Relaxation rate of a facilitated spin chain with a softened constraint

In equilibrium the sites of an infinite chain independently hold 0 or 1, with probabilities 1/4 and 3/4. Site i is redrawn at rate 1 if at least one of the sets {i − 1} and {i + 3} holds only 1's, and at rate 1/10 otherwise. Bound the generator's gap Δ.

All bounds are rounded outwards (lower ones down, upper ones up). The percentage width comes from the printed bounds, as does the percentage after “at least”, which is rounded down.

Minus the generator is H = Σhᵢ, where hᵢ = g(1 − average over site i), and the rate g depends on the context, which is written with a dot for that site. Comparison with independent sites gives Δ ≥ 1/10.

On 2 free sites (in parentheses) between fixed ones, the nonzero blocks of H are
0(00,01,10,11)000 (and 1 more with this spectrum): [[6,−3,−3,0], [−1,4,0,−3], [−1,0,31,−30], [0,−1,−10,11]]/40, characteristic polynomial x(10x − 1)(400x² − 480x + 71), eigenvalues 0, 1/10, (12 − √73)/20, (12 + √73)/20
0(00,01,10,11)001 (and 1 more with this spectrum): [[33,−30,−3,0], [−10,13,0,−3], [−1,0,31,−30], [0,−1,−10,11]]/40, eigenvalues 0, 1/10, 1, 11/10
0(00,01,10,11)010 (and 5 more with this spectrum): [[33,−3,−30,0], [−1,31,0,−30], [−10,0,40,−30], [0,−10,−10,20]]/40, characteristic polynomial x(x − 1)(40x² − 84x + 35), eigenvalues 0, (21 − √91)/20, 1, (21 + √91)/20
0(00,01,10,11)011 (and 5 more with this spectrum): [[6,−3,−3,0], [−1,4,0,−3], [−1,0,4,−3], [0,−1,−1,2]]/4, eigenvalues 0, 1 (×2), 2

On 3 free sites, the slowest blocks of H are
0(000,001,010,011,100,101,110,111)000: [[9,−3,−3,0,−3,0,0,0], [−1,7,0,−3,0,−3,0,0], [−1,0,34,−30,0,0,−3,0], [0,−1,−10,14,0,0,0,−3], [−1,0,0,0,34,−3,−30,0], [0,−1,0,0,−1,32,0,−30], [0,0,−1,0,−10,0,41,−30], [0,0,0,−1,0,−10,−10,21]]/40, characteristic polynomial x(10x − 1)(10x − 11)(400x² − 480x + 71)(8000x³ − 19200x² + 11680x − 1821), eigenvalues 0, 1/10, (12 − √73)/20, 0.243, 0.601, …
0(000,001,010,011,100,101,110,111)001: [[36,−30,−3,0,−3,0,0,0], [−10,16,0,−3,0,−3,0,0], [−1,0,34,−30,0,0,−3,0], [0,−1,−10,14,0,0,0,−3], [−1,0,0,0,61,−30,−30,0], [0,−1,0,0,−10,41,0,−30], [0,0,−1,0,−10,0,41,−30], [0,0,0,−1,0,−10,−10,21]]/40, characteristic polynomial x(10x − 1)(x − 1)(10x − 11)(400x² − 480x + 71)(400x² − 1280x + 951), eigenvalues 0, 1/10, (12 − √73)/20, 1, (12 + √73)/20, …

Upper bounds. A test function Σₓe^(ikx)uₓ gives Δ ≤ f/S, its Dirichlet form over its variance, per site. Below, [w] is 1 where the string w occurs and 0 elsewhere. For u = [0] at k = 0, f sums probability × rate × |change|² over one direction of each move that contributes: 0(1→0)000 3/1024 × 1/40 × 1; 0(1→0)001 9/1024 × 1/4 × 1; 0(1→0)010 9/1024 × 1/40 × 1; 0(1→0)011 27/1024 × 1/4 × 1; 0(1→0)100 9/1024 × 1/40 × 1; 0(1→0)101 27/1024 × 1/4 × 1; 0(1→0)110 27/1024 × 1/40 × 1; 0(1→0)111 81/1024 × 1/4 × 1; 1(1→0) 9/16 × 1/4 × 1. S is the Fourier sum of the covariances at all distances, and both come from unrounded values. The best few distinct bounds from each length of string, with k the best multiple of π/2 or π/3 for each u:
u | mean | covariance at distance 0, 1, … | k | S | f | Δ ≤
[0] | 1/4 | 3/16 | 0 | 3/16 | 453/2560 | 151/160
[01] | 3/16 | 39/256, −9/256 | π | 57/256 | 2289/10240 | 763/760
[11] | 9/16 | 63/256, 27/256 | 0 | 117/256 | 4959/10240 | 551/520
[101] | 9/64 | 495/4096, −81/4096, 27/4096 | π | 711/4096 | 0.176 | 1.02
[111] | 27/64 | 999/4096, 567/4096, 243/4096 | 0 | 2619/4096 | 0.746 | 1.17
[1111] | 81/256 | 0.216, 0.137, 0.0779, 0.0334 | 0 | 46737/65536 | 30051/32768 | 742/577
[11101] | 81/1024 | 0.0728, −0.00626, −0.00626, −0.00626, … | π | 0.0895 | 0.124 | 1.39
[111111] | 729/4096 | 0.146, 0.102, 0.0684, 0.0434, … | 0 | 0.644 | 0.991 | 1.54
Optimizing u on 2, 3, 7, 9 sites (2, 4, 64, 256 parameters, 0.5 s) gives Δ ≤ 0.933, 0.933, 0.865, 0.863 at k = 0.

Lower bounds. Let εₘ be the least nonzero level of m consecutive terms with the worst fixed boundary. Terms more than 3 apart commute, so their products are ≥ 0, and ‖h‖ ≤ 1. Squaring the block and adding its translates, as Knabe did, then gives Δ ≥ (mεₘ − 3²)/(m − 3), which no length below makes positive. More flexibly, a semidefinite program makes Σᵢⱼhᵢhⱼ/(m − |i − j|) − γΣhᵢ/m + Y⊗1 − 1⊗Y ≥ 0 on the block, where Y acts on the excited states of m − 1 terms, within each class of strings that they connect. Over all translates Y cancels and only distant products are missing, so H² ≥ γH and Δ ≥ γ.
m | largest matrix | εₘ ≥ | that boundary | unknowns in Y | γ | seconds
4 | 16 | 0.2852 | 0…000 | 448 | 0.480 | 0.2
5 | 32 | 0.3506 | 0…000 | 1920 | 0.656 | 2
6 | 64 | 0.4079 | 0…000 | 7936 | 0.802 | 78
7 | 128 | 0.4243 | 0…000 | – | not run | 0.09
8 | 256 | 0.4254 | 0…000 | – | not run | 0.4

What mattered at m = 5. Each version of that inequality is limited by a worst block state (uncertified), whose products at distance 0, 1, … add up to about the best γ, in units of its energy. With Y = 0 it has 66, ≈0, ≈0, 34, ≈0% of its energy on successive terms (averaged over degenerate states), whereas Y forces equal shares.
version | % of its energy in the leading contexts | products by distance | γ
Y = 0 | 0·111: 33, 0·101: 13, 0·011: 11, 1·101: 10, the rest: 33 | 0.8912, ≈0, ≈0, −0.7933, ≈0 | 0.0978
no products beyond distance 3 | 0·000: 86, 0·001: 4, 1·000: 4, 1·001: 1, the rest: 5 | 0.216, 0.068, 0.131, 0.068 | 0.484
full | 0·000: 95, 1·000: 2, 0·001: 2, the rest: 1 | 0.138, 0.109, 0.144, 0.110, 0.158 | 0.656

So 0.802 ≤ Δ ≤ 0.863, a width of 7.1% of the upper bound. The level ε₈ ≤ 0.4255, with ≈0, <1, <1, 2, 7, 19, 35, 37% of its energy on successive terms, lies at least 46% below Δ: the ends put it inside the bulk gap.